Low levels of a potential that changes its power in two dimensions, bounded by tangent power laws

In the continuum in two dimensions, H = −∇² + V(r) (ħ = 1, mass ½), with V(r) = 30(1 + r²)^(3/4). A level (n,ℓ) has n radial nodes and angular momentum ℓ. Bound (0,0), (0,1), (1,0), (0,2), (0,3), (2,0), (1,2), (1,3) and (3,0), with errors relative to each level's kinetic energy.

Bounds are rounded outwards (lower ones down, upper ones up). Errors and gaps come from the printed numbers.

Here V′ = 45r/(1 + r²)^(1/4) is positive, and V″ = 22.5(2 + r²)/(1 + r²)^(5/4). If V is a convex function of h(r), each tangent c + a h lies below V and bounds every level from below, by min–max. Concavity gives upper bounds. Any contact radius t is valid. The tables round the best t, and give the tangent's a and c, the level in the potential a h, and the bound that results. Errors are measured from the middle of the node count's intervals, in the last table.

For h = −1/r, rV″ + 2V′ = 22.5r(6 + 5r²)/(1 + r²)^(5/4) is positive, so V is convex in h. Then a = 45t³/(1 + t²)^(1/4) and c = 15(2 + 5t²)/(1 + t²)^(1/4). The Coulomb levels give E ≥ c − 0.25a²/N², with N = n + ℓ + 0.5. This is best where t³V′ = 45t⁴/(1 + t²)^(1/4) equals 2N².
level | N | t | a | c | level of a h | lower | error
(0,0) | 0.5 | 0.33 | 1.5759 | 37.194 | −2.483 | 34.71 | 100%
(0,1) | 1.5 | 0.57 | 7.7677 | 50.675 | −6.704 | 43.97 | 49%
(1,0) | 1.5 | 0.57 | 7.768 | 50.67 | −6.70 | 43.9 | 102%
(0,2) | 2.5 | 0.75 | 16.98 | 64.57 | −11.53 | 53.0 | 33%
(0,3) | 3.5 | 0.89 | 27.42 | 77.27 | −15.34 | 61.9 | 24%
(2,0) | 2.5 | 0.75 | 16.98 | 64.57 | −11.53 | 53.0 | 101%
(1,2) | 3.5 | 0.89 | 27.42 | 77.27 | −15.34 | 61.9 | 59%
(1,3) | 4.5 | 1.02 | 39.96 | 90.39 | −19.71 | 70.6 | 49%
(3,0) | 3.5 | 0.89 | 27.42 | 77.27 | −15.34 | 61.9 | 101%

For h = r², rV″ − V′ = −22.5r³/(1 + r²)^(5/4) is negative, so V is concave in h. Then a = 22.5/(1 + t²)^(1/4) and c = 7.5(4 + t²)/(1 + t²)^(1/4). The oscillator gives E ≤ c + M√a, with M = 4n + 2ℓ + 2. This is best where t³V′ = 45t⁴/(1 + t²)^(1/4) equals 0.5M².
level | M | t | a | c | level of a h | upper | error
(0,0) | 2 | 0.46 | 21.445822 | 30.107075 | 9.261927 | 39.370 | 2.1%
(0,1) | 4 | 0.66 | 20.555 | 30.392 | 18.135 | 48.53 | 1.9%
(1,0) | 6 | 0.82 | 19.786 | 30.815 | 26.689 | 57.51 | 2.9%
(0,2) | 6 | 0.82 | 19.786 | 30.815 | 26.689 | 57.51 | 1.7%
(0,3) | 8 | 0.96 | 19.110 | 31.351 | 34.972 | 66.33 | 1.5%
(2,0) | 10 | 1.08 | 18.546 | 31.939 | 43.065 | 75.01 | 3.8%
(1,2) | 10 | 1.08 | 18.546 | 31.939 | 43.065 | 75.01 | 3.1%
(1,3) | 12 | 1.19 | 18.047 | 32.581 | 50.978 | 83.56 | 3.0%
(3,0) | 14 | 1.29 | 17.611 | 33.251 | 58.752 | 92.1 | 4.8%

For h = r^(3/2), rV″ − V′/2 = 22.5r/(1 + r²)^(5/4) is positive, so V is convex in h. Then a = 30√t/(1 + t²)^(1/4) and c = 30/(1 + t²)^(1/4). By scaling, E ≥ c + ε a^(4/7), where ε is a node-count bound for −∇² + r^(3/2).
level | ε | t | a | c | level of a h | lower | error
(0,0) | 1.8844 | 0.45 | 19.218 | 28.648 | 10.203 | 38.85 | 9.3%
(0,1) | 3.4933 | 0.65 | 22.147 | 27.470 | 20.511 | 47.98 | 4.3%
(1,0) | 4.8827 | 0.8 | 23.711 | 26.510 | 29.809 | 56.31 | 6.3%
(0,2) | 4.9867 | 0.81 | 23.801 | 26.445 | 30.510 | 56.95 | 2.6%
(0,3) | 6.4089 | 0.95 | 24.897 | 25.544 | 40.233 | 65.77 | 1.7%
(2,0) | 7.5747 | 1.05 | 25.53 | 24.91 | 48.24 | 73.1 | 5.3%
(1,2) | 7.6426 | 1.06 | 25.586 | 24.852 | 48.732 | 73.58 | 3.6%
(1,3) | 8.9708 | 1.17 | 26.156 | 24.182 | 57.926 | 82.10 | 2.8%
(3,0) | 10.11 | 1.26 | 26.55 | 23.65 | 65.84 | 89.4 | 4.7%

A validated node count gives the true levels. They are shown with the gap between the best bounds above, the uncertified kinetic energy and mean radius, and the local power 1 + rV″/V′ there:
level | E between | envelope gap | ⟨T⟩ | ⟨r⟩ | power
(0,0) | 39.2747 and 39.2748 | 11% | 4.55 | 0.415 | 1.93
(0,1) | 48.364 and 48.365 | 6.2% | 8.93 | 0.629 | 1.86
(1,0) | 57.131 and 57.132 | 9.2% | 13.0 | 0.745 | 1.82
(0,2) | 57.290 and 57.291 | 4.2% | 13.2 | 0.792 | 1.81
(0,3) | 66.070 and 66.071 | 3.2% | 17.3 | 0.931 | 1.77
(2,0) | 74.218 and 74.219 | 9.1% | 21.0 | 0.983 | 1.75
(1,2) | 74.347 and 74.348 | 6.8% | 21.1 | 1.01 | 1.75
(1,3) | 82.805 and 82.806 | 5.8% | 25.0 | 1.13 | 1.72
(3,0) | 90.74 and 90.75 | 9.5% | 28.5 | 1.18 | 1.71

Of the eight steps between these levels in order of energy, the envelopes prove (0,0) < (0,1), (0,1) < (1,0), (0,2) < (0,3), (0,3) < (2,0), (1,2) < (1,3) and (1,3) < (3,0).